The second electron miniband of a CdZnSe/ZnSe superlattice with five layers in 10 nm

At zero in-plane momentum, an electron's envelope u(z) has H = −(d/dz) p (d/dz) + V, with p = (38.1/m) meV nm² for a relative mass m. These model layers repeat without end:

layer | material | d (nm) | V (meV) | m
1 | ZnSe | 2 | 250 | 0.16
2 | Cd0.3Zn0.7Se | 2.5 | 0 | 0.14
3 | ZnSe | 1.5 | 250 | 0.16
4 | Cd0.3Zn0.7Se | 2 | 0 | 0.14
5 | Cd0.15Zn0.85Se | 2 | 120 | 0.15

Enclose miniband 2 for all Bloch vectors, in meV.

All bounds are rounded outwards (lower ones down, upper ones up). Widths, gaps and percentages come from the printed bounds.

A free (Neumann) cut lets u jump, so it can only lower the levels. A hard (Dirichlet) one forces u = 0, and can only raise them. Neither leaves any dependence on the Bloch vector. Cutting all five interfaces leaves boxes with levels V + p(jπ/d)², from j = 0 if free and j = 1 if hard. Here p ≈ 238.125, 272.143, 238.125, 272.143, 254.0 and pπ²/d² ≈ 587.5, 429.8, 1045, 671.5, 626.7. Rounded outwards, the free levels start 0, 0, 120 and the hard ones 430, 672, 747.

Cutting through the middles of layers 1 and 3 leaves two wells.

between layers | lowest free levels ≥ | lowest hard levels ≤
1 and 3 | 82.6, 318.7 | 161.2, 639.2
3 and 1 | 90.1, 243.5 | 136.3, 395.2

Sorted, these put miniband 2 in [90.1, 161.2] and miniband 3 above 243.5, which proves a gap between them.

Each level is certified by a count. A layer's solution with end values u and w gives ⟨H − E⟩ = a(u² + w²) − 2buw, where q = √(|E − V|/p), a = pq cot qd and b = pq/sin qd (hyperbolic if E < V). Adding these forms gives an exact Schur complement, a cyclic matrix in which neighbouring interfaces couple by −b (the last by +b if u is antiperiodic). So the levels below E number Σ ⌊qd/π⌋, over layers with E > V, plus that matrix's negative pivots (Wittrick–Williams).

By Floquet theory the bottom of miniband 2 is the second antiperiodic level. At E = 123.3, with p and q unrounded in the later columns:

layer | E − V | q | qd | a | b
1 | −126.7 | 0.7294 | 1.459 | 193.548 | 85.384
2 | 123.3 | 0.6731 | 1.683 | −20.596 | 184.335
3 | −126.7 | 0.7294 | 1.094 | 217.559 | 131.002
4 | 123.3 | 0.6731 | 1.346 | 41.846 | 187.900
5 | 3.3 | 0.1140 | 0.228 | 124.792 | 128.107

From the interface before layer 1, the diagonal is 318.340, 172.952, 196.963, 259.405, 166.638 and the corner entry 128.107. These rounded entries have pivots 318, 150, −29.5, 841, 0.13, of the same signs as the exact ones, so the count is 0 + 1 = 1 and the bottom is above 123.3.

The top of miniband 2 is the second periodic level. At E = 145:

layer | E − V | q | qd | a | b
1 | −105 | 0.6640 | 1.328 | 182.007 | 90.130
2 | 145 | 0.7299 | 1.825 | −51.580 | 205.235
3 | −105 | 0.6640 | 0.996 | 208.076 | 135.250
4 | 145 | 0.7299 | 1.460 | 22.125 | 199.876
5 | 25 | 0.3137 | 0.627 | 109.879 | 135.733

From the interface before layer 1, the diagonal is 291.886, 130.427, 156.496, 230.201, 132.004 and the corner entry −135.733. These rounded entries have pivots 292, 103, −254, 302, −0.32, of the same signs as the exact ones, so the count is 0 + 2 = 2 and the top is below 145.

Bisecting on the same count gives the levels for each choice of cut:

cut at | bottom ≥ | top ≤ | excess over the last row's width | time
every interface | 0 | 672 | 3005% | –
every barrier | 90.1 | 161.2 | 229% | 0.3 s
middle of layer 1 only | 122.3 | 149.2 | 24% | 69 ms on average
middle of layer 2 only | 110 | 268 | 630% | –
middle of layer 3 only | 97.8 | 145.3 | 120% | –
middle of layer 4 only | 98 | 240 | 556% | –
middle of layer 5 only | 120.4 | 173.8 | 147% | –
no cut | 123.31 | 144.95 | – | 63 ms

With no cut, the bottom is also at most 123.32 and the top at least 144.94, so the width lies in [21.62, 21.64]. Miniband 1 ends in [97.87, 97.88], so the gap below lies in [25.43, 25.45]. Miniband 3 starts in [268.25, 268.26], so the gap above lies in [123.30, 123.32].